Local energies of the spin-½ XXZ bond-alternating chain with a staggered field along x

Each cell n ∈ ℤ has spins aₙ and bₙ of length ½ (ħ = 1), and

H = Σₙ [aˣₙbˣₙ + aʸₙbʸₙ + 0.5 (aᶻₙbᶻₙ + aˣₙ) + 1.5 (bˣₙaˣₙ₊₁ + bʸₙaʸₙ₊₁) + 0.75 bᶻₙaᶻₙ₊₁ − 0.5 bˣₙ].

Bound the ground-state energy per cell, e, by Barta's inequality with Jastrow functions.

Bounds are rounded outwards (lower ones down, upper ones and ⟨H⟩ up), but a fraction's decimal after ≈ is rounded to the nearest. Gaps come from the printed bounds.

Turning every aₙ by π about z leaves no positive off-diagonal element. The ground state is then nonnegative, so for any ψ > 0, e is an average of the local energy Hψ/ψ per cell over configurations, and at least its minimum. A pattern lists the sites in the order a₁, b₁, a₂, … and repeats.

For ψ = 1 the local energy is −0.1875 on ↑↑, −2.0625 on ↑↓, −1.125 on ↑↑↑↓, −1.3125 on ↑↑↓↓, −1.4375 on ↑↑↑↓↑↓ and −1.5625 on ↑↑↓↑↓↓, and a search of all patterns finds nothing lower than −2.0625.

For ψ = Πₙ u^(2 aᶻₙbᶻₙ) v^(2 bᶻₙaᶻₙ₊₁), lowering aᶻₙ and raising bᶻₙ multiplies ψ by v^(−2bᶻₙ₋₁ + 2aᶻₙ₊₁); lowering bᶻₙ and raising aᶻₙ₊₁, by u^(−2aᶻₙ + 2bᶻₙ₊₁); lowering aᶻₙ, by u^(−2bᶻₙ) v^(−2bᶻₙ₋₁); lowering bᶻₙ, by u^(−2aᶻₙ) v^(−2aᶻₙ₊₁) (with the values before the move).

pattern | local energy | at u = 7/8, v = 3/4
↑↑ | 0.3125 − 0.5u⁻¹v⁻¹ | −0.4494
↑↓ | −0.3125 − 0.5(v² + uv) − 0.75u² | −1.4961
↑↑↑↓ | −0.625 − 0.125(u⁻¹v⁻¹ + u⁻¹v + uv⁻¹ + uv) | −1.1505
↑↑↓↓ | −0.0625 − 0.75u⁻² − 0.5u⁻¹v | −1.4707
↑↓↓↑ | 0.0625 − 0.5(v⁻² + uv⁻¹) | −1.4097
↑↑↓↑↓↓ | −31/48 − 0.25u⁻² − (1/3)u⁻¹v − (1/6)(v² + uv) | −1.4612

Each piece of the local energy depends on at most four consecutive spins, so a configuration is a path through overlapping words, and the lowest is a cycle. The table shows a few, including the lowest from a search of them all, the pattern ↑↓, so e ≥ −383/256 ≈ −1.4961.

For ψ = Πₙ u^(2 aᶻₙbᶻₙ) v^(2 (aᶻₙaᶻₙ₊₁ + bᶻₙbᶻₙ₊₁)) w^(2 bᶻₙaᶻₙ₊₁), lowering aᶻₙ and raising bᶻₙ multiplies ψ by v^(−2aᶻₙ₋₁ + 2bᶻₙ₋₁ − 2aᶻₙ₊₁ + 2bᶻₙ₊₁) w^(−2bᶻₙ₋₁ + 2aᶻₙ₊₁); lowering bᶻₙ and raising aᶻₙ₊₁, by u^(−2aᶻₙ + 2bᶻₙ₊₁) v^(−2bᶻₙ₋₁ + 2aᶻₙ − 2bᶻₙ₊₁ + 2aᶻₙ₊₂); lowering aᶻₙ, by u^(−2bᶻₙ) v^(−2aᶻₙ₋₁ − 2aᶻₙ₊₁) w^(−2bᶻₙ₋₁); lowering bᶻₙ, by u^(−2aᶻₙ) v^(−2bᶻₙ₋₁ − 2bᶻₙ₊₁) w^(−2aᶻₙ₊₁).

pattern | local energy | at u = 3/4, v = 13/14, w = 5/8
↑↑ | 0.3125 − 0.5u⁻¹v⁻²w⁻¹ | −0.9246
↑↓ | −0.3125 − 0.5(v⁻⁴w² + uv⁻²w) − 0.75u²v⁻⁴ | −1.4145
↑↑↑↓ | −0.625 − 0.125(u⁻¹v⁻²w + u⁻¹v²w⁻¹ + uv⁻²w⁻¹ + uv²w) | −1.2002
↑↑↓↓ | −0.0625 − 0.75u⁻²v⁴ − 0.5u⁻¹v²w | −1.4131
↑↓↓↑ | 0.0625 − 0.5(v⁴w⁻² + uv²w⁻¹) | −1.4065
↑↑↑↓↓↓ | 5/48 − 0.25u⁻² − (1/6)(u⁻¹w + u⁻¹v²w⁻¹ + w⁻² + uw⁻¹) | −1.4124

With words of six spins, the search finds no cycle below the pattern ↑↓, so e ≥ −1.4145.

A matrix-product state of bond dimension 16 gives e ≤ −1.32350. Each row below optimizes one factor for every product of z components of its type and of even degree. Distances count places in the order above. The factors printed above were simplified, so a row of the same type can do better. A gap is the distance to −1.32350 as a fraction of |e| ≈ 1.32350.

products | factors | e ≥ | gap | some lowest patterns | ⟨H⟩ in ψ | time
pairs, distance ≤ 1 | 2 | −1.469 | 11% | ↑↓, ↓↑, ↑↑↓↓ | −1.283 | 0.01 s
pairs, distance ≤ 2 | 4 | −1.413 | 6.8% | ↑↓, ↓↑, ↑↑↓↓ | −1.3168 | 0.01 s
pairs, distance ≤ 3 | 6 | −1.371 | 3.6% | ↑↓, ↓↑, ↑↓↓↑ | −1.3195 | 0.03 s
pairs, distance ≤ 4 | 8 | −1.363 | 3.0% | ↑↓, ↓↑, ↑↓↓↑ | −1.3218 | 0.03 s
pairs, distance ≤ 5 | 10 | −1.359 | 2.7% | ↑↓, ↓↑, ↑↑↓↓ | −1.3214 | 0.1 s
pairs, distance ≤ 6 | 12 | −1.358 | 2.6% | ↑↑, ↑↓, ↓↑ | not computed | 0.4 s
degree ≤ 4, distance ≤ 3 | 8 | −1.355 | 2.4% | ↑↓, ↓↑, ↑↑↑↓↓↓ | −1.3219 | 0.03 s
degree ≤ 4, distance ≤ 4 | 16 | −1.340 | 1.2% | ↑↑, ↑↓, ↓↑ | −1.32322 | 0.09 s

So local energies and that state give −1.340 ≤ e ≤ −1.32350. The lower bound comes from the optimized factors of the row “degree ≤ 4, distance ≤ 4”, by a separate certificate that is not printed. For comparison, locally translation-invariant density matrices on seven spins give e ≥ −1.32370 (0.3 s), a gap of 0.00020, which is 83 times narrower than the 0.01650 of local energies. Altogether, with those density matrices, −1.32370 ≤ e ≤ −1.32350.